Anisotropic two-photon Rabi model with a Stark term and a Kerr term: lowest level of a sector

A doublet (σz = ±1, σ₊ = σ₋† = |↑⟩⟨↓|) couples to an untruncated oscillator a. In units of a's quantum,
H = a†a + 2.5σz − 0.1σz a†a + 0.25a†²a² + 0.6(a²σ₊ + a†²σ₋) + 0.1(a†²σ₊ + a²σ₋).
Enclose the lowest energy E among the states that H connects to |0,↓⟩ (no quanta).

Bounds are rounded outwards (lower ones down, upper ones up). Gaps, misses and percentage errors come from the printed numbers.

a²σ₊ annihilates |0,↓⟩, and a†²σ₊ and a†²σ₋ alternately generate |0,↓⟩, |2,↑⟩, |4,↓⟩, |6,↑⟩, |8,↓⟩, …. In this chain d(n) = ⟨n|H|n⟩ and β(n) = ⟨n−1|H|n⟩², counting sites from 0.
|4j,↓⟩: d(2j) = 4j − 2.5 + 0.1(4j) + 0.25(4j)(4j−1) = 4j² + 3.4j − 2.5, β(2j) = 0.36(4j)(4j−1).
|4j+2,↑⟩: d(2j+1) = (4j+2) + 2.5 − 0.1(4j+2) + 0.25(4j+2)(4j+1) = 4j² + 6.6j + 4.8, β(2j+1) = 0.01(4j+2)(4j+1).
Thus d = −2.5, 4.8, 4.9, 15.4, 20.3, 34, 43.7, 60.6, … and β = 0, 0.02, 4.32, 0.3, 20.16, 0.9, 47.52, 1.82, ….

For any weight q > 0, a link can lower the energy by at most qψ(n)² + (β/q)ψ(n−1)², by a completed square. So H ≥ diag R, with R(n) = d(n) − q(n) − β(n+1)/q(n+1) and q(0) = 0. The weights q(2j) = 4j and q(2j+1) = 2.5(4j+2) give
R(2j) = 4j² + 3.4j − 2.5 − 4j − 0.004(4j+1) = 4j² − 0.616j − 2.504,
R(2j+1) = 4j² + 6.6j + 4.8 − 2.5(4j+2) − 0.36(4j+3) = 4j² − 4.84j − 1.28.
So R = −2.504, −1.28, 0.88, −2.12, 12.264, … and E ≥ R(0) = −2.504.

Now keep sites 0 to 3 exact. For the tail, q(2j) = 1.6(4j) and q(2j+1) = 1.6(4j+2) give
R(2j) = 4j² + 3.4j − 2.5 − 1.6(4j) − 0.00625(4j+1) = 4j² − 3.025j − 2.50625,
R(2j+1) = 4j² + 6.6j + 4.8 − 1.6(4j+2) − 0.225(4j+3) = 4j² − 0.7j + 0.925.
Beyond site 3, R(n) ≥ R(4) = 7.44375 ≥ x = −2.5031, so there the pivots of H − x, eliminated inwards by p(n) = d(n) − x − β(n+1)/p(n+1), are at least q(n). From q(4) = 12.8, rounding down:
p(3): 17.9031 − 20.16/12.8 → 16.3281
p(2): 7.4031 − 0.3/16.3281 → 7.3847
p(1): 7.3031 − 4.32/7.3847 → 6.7181
p(0): 0.0031 − 0.02/6.7181 → 0.0001
All are positive, so E ≥ −2.5031. The state ψ = (100, −2, 1) has Σψ² = 10005 and Σdψ² = −25000 + 19.2 + 4.9 = −24975.9, and the links subtract 2(200√0.02 + 2√4.32) ≥ 64.8, so ⟨H⟩ ≤ (−24975.9 − 64.8)/10005 ≤ −2.5028.

The coupling lowers the level by S = d(0) − E ≈ 0.00298. Each row is a separate certificate, whose pivots keep more digits than the worked ones.
last site kept | lower (pivots) | upper (chain cut there) | gap/S | time
1 | −2.50302 | −2.50273 | 0.097 | 4 ms
2 | −2.5029776 | −2.5029764 | 4.0e-4 | 4 ms
3 | −2.502977088 | −2.502977030 | 1.9e-5 | 3 ms

The bound −2.504 misses by 34% of S, of which 65% is ⟨R⟩ − R(0) and 35% the dropped squares. Uncertified, ⟨a†a⟩ ≈ 0.00103 and ⟨σz⟩ ≈ −0.999.

Second-order perturbation theory about site 0 gives −2.5 − 0.02/7.3 ≈ −2.5027397, which is too high by 8.0% of S. Fourth order adds (0.02/7.3²)(0.02/7.3 − 4.32/7.4) ≈ −0.0002181, and the sum, −2.5029578, is too high by 0.65% of S. Without the odd links (rotating-wave approximation) the lowest level is the unpaired |0,↓⟩, at −2.5, which is too high by 100% of S.

With the couplings scaled by λ, new round weights, and the miss and S taken from each row's upper bound:
λ | bound from the least R | E | its miss/S
0.25 | −2.5002500 | [−2.5001721, −2.5001720] | 45%
0.5 | −2.501000 | [−2.500699, −2.500698] | 43%
1.5 | −2.51125 | [−2.50752, −2.50751] | 50%
2 | −2.52500 | [−2.51614, −2.51613] | 55%
3 | −2.6440 | [−2.5899, −2.5898] | 60%